Six neutrons in the 0h11/2 shell with an attraction in J = 4 pairs alone: bounds on the lowest I = 2 level

Six neutrons occupy one j = 11/2 orbit, a finite basis of 12 states. In MeV,
H = −n₄,
where n_J counts the pairs of angular momentum J = 0, 2, …, 10. The lowest level thus has as many J = 4 pairs as its quantum numbers permit. Bound E, the lowest of the four levels with total spin I = 2.

Bounds are rounded outwards (lower ones down, upper ones up), and the certificate's collected terms down. Gaps and percentages come from the printed numbers.

⟨H⟩ depends only on the mean n_J ≥ 0, so minimizing it under any conditions that every state obeys bounds E from below. There are 6·5/2 = 15 pairs, so E ≥ 15·(−1) = −15. Written as a sum over pairs, I² fixes X = 6 n₂ + 20 n₄ + 42 n₆ + 72 n₈ + 110 n₁₀ at I(I + 1) + 6·4·j(j + 1) = 6 + 858 = 864. These sum rules give −8.74, at n₄ = 131/15 and n₁₀ = 94/15.

The square of the rank-k multipole operator (k = 2, …, 11) can't be negative. Recoupled into pairs, it is G_k = 6 + 2 Σ R_k(J) n_J ≥ 0, with R_k(J) = −12{11/2 11/2 J; 11/2 11/2 k} (a 6j symbol). With v particles unpaired (the seniority), the quasi-spin Casimir gives n₀ = (6 − v)(8 − v)/24. The levels divide into 1 with v = 2, 2 with v = 4 and 1 with v = 6, so n₀ ≤ 1.

Of these 11 inequalities the minimum violates two. Each step imposes the violated one that raises the bound most. Bounds come from the unrounded minima.
1. G₄ = 6 + (6006 n₀ + 1614 n₂ − 2593 n₄ − 525 n₆ + 2373 n₈ − 2871 n₁₀)/3003 is −7.53 there. Imposing G₄ ≥ 0 gives E ≥ −6.88, at n₄ ≈ 6.87, n₈ ≈ 4.41 and n₁₀ ≈ 3.72. In its place, G₁₀ (which was −2.4) would give −7.83.
2. G₇ = 6 − (461890 n₀ − 204782 n₂ + 127585 n₄ − 114855 n₆ + 182055 n₈ + 27775 n₁₀)/230945 is −1.72 there. Imposing G₇ ≥ 0 gives E ≥ −6.14, at n₂ ≈ 0.9053, n₄ ≈ 6.135, n₈ ≈ 3.677 and n₁₀ ≈ 4.283. In its place, G₁₀ (which was −0.71) would give −6.73.
3. G₁₀ = 6 + (3094 n₀ − 170 n₂ − 1479 n₄ − 511 n₆ − 49 n₈ − n₁₀)/1547 is −0.084 there. Imposing G₁₀ ≥ 0 gives E ≥ −6.12, at n₀ ≈ 0.0305, n₂ ≈ 0.914, n₄ ≈ 6.11, n₈ ≈ 3.62 and n₁₀ ≈ 4.32.
Now all 11 hold. For a certificate, subtract the conditions with rounded multipliers, collect terms, and give all 15 pairs the lowest coefficient:
H ≥ H − 0.2809 G₄ − 0.3279 G₇ − 0.2736 G₁₀ − 0.006921 (X − 864)
≥ 0.6853 − 0.4532 n₀ − 0.4532 n₂ − 0.4532 n₄ − 0.3143 n₆ − 0.4532 n₈ − 0.4532 n₁₀
≥ 0.6853 − 15·0.4532 ≥ −6.12.
Leaving out one group at a time, the linear program falls to −8.74 without the even-rank G_k and to −6.73 without the odd-rank G_k, and can spare seniority.

Trial states in this sector bound E from above. The one of seniority 2, with n_J ≈ 1.00, 1.86, 2.27, 2.52, 2.81, 4.54, gives E ≤ −2.26. One of greatest G₂, with n_J ≈ 0.97, 1.75, 2.56, 2.50, 2.54, 4.67, gives E ≤ −2.56. The best I = 2 vector in 55 determinants (30 ms), with n_J ≈ 0.25, 0.92, 3.55, 3.13, 3.44, 3.72, gives E ≤ −3.55. The best vector's excess of 2.57 MeV over −6.12 comes from the certificate's terms (multiplier times value in the unrounded state), led by 0.3279·2.76 for G₇ (35%), 0.2809·2.54 for G₄ (28%), 0.2736·1.86 for G₁₀ (20%) and 0.1389·3.13 for n₆ (17%).

For O of the form a†a†a† (T1) or a†a†a (T2), the three-body terms of O†O + OO† ≥ 0 cancel, which leaves 28 matrix conditions on the n_J, of size ≤ 6. Step 3 violates 18, above all T2 at rank 3/2. That one implies 278 n₀ + 41 n₂ − 39 n₄ + 143 n₆ + 29 n₈ − 60 n₁₀ ≥ 0, where step 3 has −347, and this cut alone gives −5.59. With all 28, a minimum (uncertified) has n_J ≈ 0.29, 0.93, 4.58, 1.81, 3.20, 4.19.
conditions | E ≥ | gap | time
sum rules | −8.74 | 346% | <1 ms
linear program | −6.12 | 171% | 1 ms
+ T1 | −4.90 | 90% | 20 ms
+ T2 | −4.58 | 69% | 50 ms
Gaps to the upper bound are shares of the 1.50 MeV of binding below −2.05, the mean energy of all states. So −4.58 ≤ E ≤ −3.55 MeV, with the lower bound from the T2 row, whose own certificate isn't printed.

Nearby spins have these numbers of levels, two lower bounds and upper bound.
I | levels | linear program | + T1, T2 | E ≤
0 | 3 | −6.16 | −4.62 | −3.62
2 | 4 | −6.12 | −4.58 | −3.55
3 | 3 | −6.08 | −4.53 | −3.38
4 | 6 | −6.01 | −4.46 | −4.14
5 | 3 | −5.91 | −4.37 | −2.86
6 | 7 | −5.80 | −4.26 | −3.27
7 | 4 | −5.67 | −4.13 | −3.49
8 | 6 | −5.52 | −3.97 | −3.48
The ground state lies at or below −4.14. Run on all 17 possible spins, listed or not, the linear program leaves I ≤ 14 for it, the least bound among the rest being −3.93 at I = 15. Adding T1 and T2 leaves I ≤ 6, the least bound among the rest being −4.13 at I = 7.